Choosing moments to bound the energy of indole in the extended Hubbard model

The molecule is C₈H₇N, with the SMILES c1ccc2[nH]ccc2c1. Its nine heavy atoms, numbered in that order, have one π orbital each, and the 10 bonds are 1–2–…–9, 1–9 and 4–8. The Hamiltonian is H = −t Σ hᵢⱼ + Σ εᵢnᵢ + U Σ nᵢ↑nᵢ↓ + V Σ (nᵢ − zᵢ)(nⱼ − zⱼ), where hᵢⱼ = Σσ (c†ᵢσ cⱼσ + h.c.) hops along a bond. Here t = 1, U = 3 and V = 1 on the bonds, so energies are in units of t. The site energy εᵢ is −3 on nitrogen 5, and 0 elsewhere. The core charge zᵢ is 2 on atom 5, and 1 elsewhere.

E₀ is the lowest energy of this finite lattice model with 10 π electrons. Which of 10 families of constraints raise a lower bound on it most cheaply?

Bounds are rounded outwards (lower ones down, upper ones up), and in the table of candidates, shares between 1.5% and 2% are rounded down. Unless stated otherwise, gaps and percentages come from the printed numbers.

The Hückel levels are −3.648, −1.990, −1.367, −0.907, −0.625, 0.821, 1.104, 1.460 and 2.151, so 10 free electrons close a shell below a gap of 1.446, at a total of −17.07. With the interaction, the best determinant found gives E₀ ≤ −10.1615, and a Lanczos vector of spin 0 over 15,876 determinants gives E₀ ≤ −10.8346. Their difference, 0.6731, serves as the correlation energy.

A ground state makes the matrix ⟨A†B⟩ positive semidefinite for A, B in any list of operators, and has ⟨A†(Σnᵢ − 10)⟩ = 0, so the least ⟨H⟩ under these conditions is a lower bound. The first list has 1, cᵢσ, nᵢ, nᵢ↑nᵢ↓, cᵢ↑cᵢ↓, the spins Sᵢ and their adjoints. Averaging over spin rotations leaves 270 unknown moments, and the bound is −14.4067. No state has the optimal moments found. They make atom 7 empty, single and double with probabilities p₀ = 0.000, p₁ = 0.999 and p₂ = 0.001, for which Cauchy–Schwarz limits √(⟨h₆₇⟩² + ⟨h₇₈⟩²) to √(8p₁)(√p₀ + √p₂) = 0.09, yet they have √(1.599² + 1.030²) = 1.90.

At atom 4 the equations of motion are
  [c₄↑, H] = −c₃↑ − c₅↑ − c₈↑ + 3n₄↓c₄↑ + φc₄↑,
  [n₄↓c₄↑, H] = 3n₄↓c₄↑ + φn₄↓c₄↑ − (n₄↓c₃↑ − S⁻₄c₃↓ + c†₃↓c₄↑c₄↓) − (n₄↓c₅↑ − S⁻₄c₅↓ + c†₅↓c₄↑c₄↓) − (n₄↓c₈↑ − S⁻₄c₈↓ + c†₈↓c₄↑c₄↓),
where φ = (n₃ − 1) + (n₅ − 2) + (n₈ − 1) is the potential of the other atoms.
They suggest some of these 10 candidates, each taken together with adjoints, spin-rotated images and i ↔ j:
- Hubbard operators: nᵢ↓cᵢ↑ on the 9 atoms
- hops: Σσ c†ᵢσ cⱼσ on the 10 bonds
- spin-flip hops: c†ᵢ↑cⱼ↓ on the 10 bonds
- spin-dressed electrons: Sᶻᵢcⱼ↑ + S⁻ᵢcⱼ↓ on the 10 bonds
- charge-dressed electrons: nᵢcⱼ↑ on the 10 bonds
- pair-dressed holes: c†ⱼ↓cᵢ↑cᵢ↓ on the 10 bonds
- spin-3/2 operators: S⁺ᵢcⱼ↓ on the 10 bonds
- assisted hops: Σσ (nᵢ,−σ − ½)c†ᵢσ cⱼσ on the 10 bonds
- distant charge dressings: nᵢcₖ↑ on the 13 pairs i, k two bonds apart
- two-site density matrices: ρ ⪰ 0 on the 10 bonds

Each round tries every candidate left. The table gives the share of the remaining gap that it closes, and in brackets the moments that it adds. Of those that close at least 2% and a third of the round's largest share, the best per added moment is kept. A row ends when its family is kept, and too large means over 3500 moments. Nothing tried in round 6 reaches 2%, so we stop there. Figures for sets whose bounds aren't printed use unrounded values.

candidate | round 1 | round 2 | round 3 | round 4 | round 5 | round 6
Hubbard operators | 43% (108) | 33% (78)
hops | 41% (250) | 39% (230) | 40% (230) | 1.5% (204) | 6% (191) | 0.2% (131)
spin-flip hops | 1.8% (180) | 5% (160) | 0% (160) | <0.1% (160) | 0.1% (121) | 0.1% (121)
spin-dressed electrons | 0% (337) | 18% (307) | 27% (447) | 33% (716)
charge-dressed electrons | 40% (337) | 27% (307) | 80% (447)
pair-dressed holes | 23% (314) | 11% (294) | 1.6% (434) | 19% (716) | 28% (972) | too large
spin-3/2 operators | 0% (239) | 1.7% (219) | 0% (219) | 0% (206) | 0% (128) | 0.3% (128)
assisted hops | 23% (709) | 31% (679) | 27% (666) | 1% (614) | 1% (575) | 0.1% (517)
distant charge dressings | 8% (494) | 13% (494) | 55% (613) | 35% (829) | 46% (1150)
two-site density matrices | 20% (30)

round | added | moments | largest block | seconds for the kept set | E₀ ≥ | gap/correlation energy
1 | two-site density matrices | 300 | 18 | 0.2 | −13.7068 | 427%
2 | Hubbard operators | 378 | 18 | 0.2 | −12.7469 | 284%
3 | charge-dressed electrons | 825 | 38 | 0.7 | −11.2250 | 58%
4 | spin-dressed electrons | 1541 | 58 | 3.8 | −11.0975 | 39%
5 | distant charge dressings | 2691 | 84 | 13 | −10.9773 | 21%

The distant charge dressings work together with the Hubbard operators: they raise the bound by 0.368 in round 2, but by 1.059 in round 3. Once the charge-dressed electrons are in, the gain from distant charge dressings falls from 1.059 to 0.137. Leaving one family out of the final set multiplies its gap by 1.00 (two-site density matrices), 3.3 (Hubbard operators), 5.0 (charge-dressed electrons), 1.78 (spin-dressed electrons) and 1.84 (distant charge dressings).

Here are some uncertified moments of the optima found, beside the trial state's. Spin correlations are left out where the energy needn't fix them yet.

moment | round 1 | round 2 | round 5 | trial state
⟨n₁⟩ | 0.995 | 0.992 | 1.022 | 1.019
⟨n₂⟩ | 1.008 | 1.020 | 1.028 | 1.025
⟨n₃⟩ | 0.994 | 0.985 | 1.011 | 1.007
⟨n₄⟩ | 1.109 | 1.071 | 1.074 | 1.071
⟨n₅⟩ | 1.762 | 1.684 | 1.691 | 1.704
⟨n₆⟩ | 1.101 | 1.131 | 1.078 | 1.076
⟨n₇⟩ | 0.979 | 1.078 | 1.053 | 1.059
⟨n₁↑n₁↓⟩ | 0.064 | 0.199 | 0.186 | 0.195
⟨n₂↑n₂↓⟩ | 0.069 | 0.209 | 0.188 | 0.198
⟨n₃↑n₃↓⟩ | 0.061 | 0.194 | 0.178 | 0.187
⟨n₄↑n₄↓⟩ | 0.155 | 0.254 | 0.234 | 0.241
⟨n₅↑n₅↓⟩ | 0.762 | 0.696 | 0.704 | 0.717
⟨n₆↑n₆↓⟩ | 0.173 | 0.254 | 0.212 | 0.219
⟨n₇↑n₇↓⟩ | 0.093 | 0.234 | 0.199 | 0.211
⟨h₁₂⟩ | 1.326 | 1.231 | 1.151 | 1.149
⟨h₁₉⟩ | 1.349 | 1.396 | 1.318 | 1.359
⟨h₂₃⟩ | 1.330 | 1.372 | 1.306 | 1.351
⟨h₃₄⟩ | 1.259 | 1.184 | 1.103 | 1.097
⟨h₄₅⟩ | 0.718 | 0.819 | 0.808 | 0.794
⟨h₄₈⟩ | 1.035 | 1.105 | 1.071 | 1.111
⟨h₅₆⟩ | 0.809 | 0.879 | 0.845 | 0.836
⟨S₁·S₂⟩ | – | – | −0.229 | −0.204
⟨S₁·S₉⟩ | – | – | −0.289 | −0.283
⟨S₂·S₃⟩ | – | – | −0.284 | −0.279
⟨S₃·S₄⟩ | – | – | −0.201 | −0.180
⟨S₄·S₅⟩ | – | – | −0.070 | −0.067
⟨S₄·S₈⟩ | – | – | −0.179 | −0.176

With the multipliers checked in interval arithmetic, the families kept give −10.9773 ≤ E₀ ≤ −10.8346. For other values of V, here is the bracket with the first list and Hubbard operators, and the share of it that one more family closes.

V | 0 | 0.375 | 0.75 | 1.5 | 3
E₀ ≤ | −9.537 | −9.959 | −10.452 | −11.807 | −19.528
E₀ ≥ | −10.041 | −10.944 | −12.027 | −14.890 | −23.814
hops | 0% | 23% | 31% | 34% | 45%
spin-flip hops | 0% | 0% | 0% | 0% | 0%
spin-dressed electrons | 56% | 20% | 6% | 0.4% | 4%
charge-dressed electrons | 25% | 64% | 77% | 81% | 81%
pair-dressed holes | 8% | 3% | 1% | 0.2% | 2%
spin-3/2 operators | 0% | 0% | 0% | 0% | 0%
assisted hops | 1% | 6% | 6% | 3% | 1%
distant charge dressings | 5% | 38% | 52% | 65% | 67%
two-site density matrices | 0.3% | 7% | 6% | 6% | 17%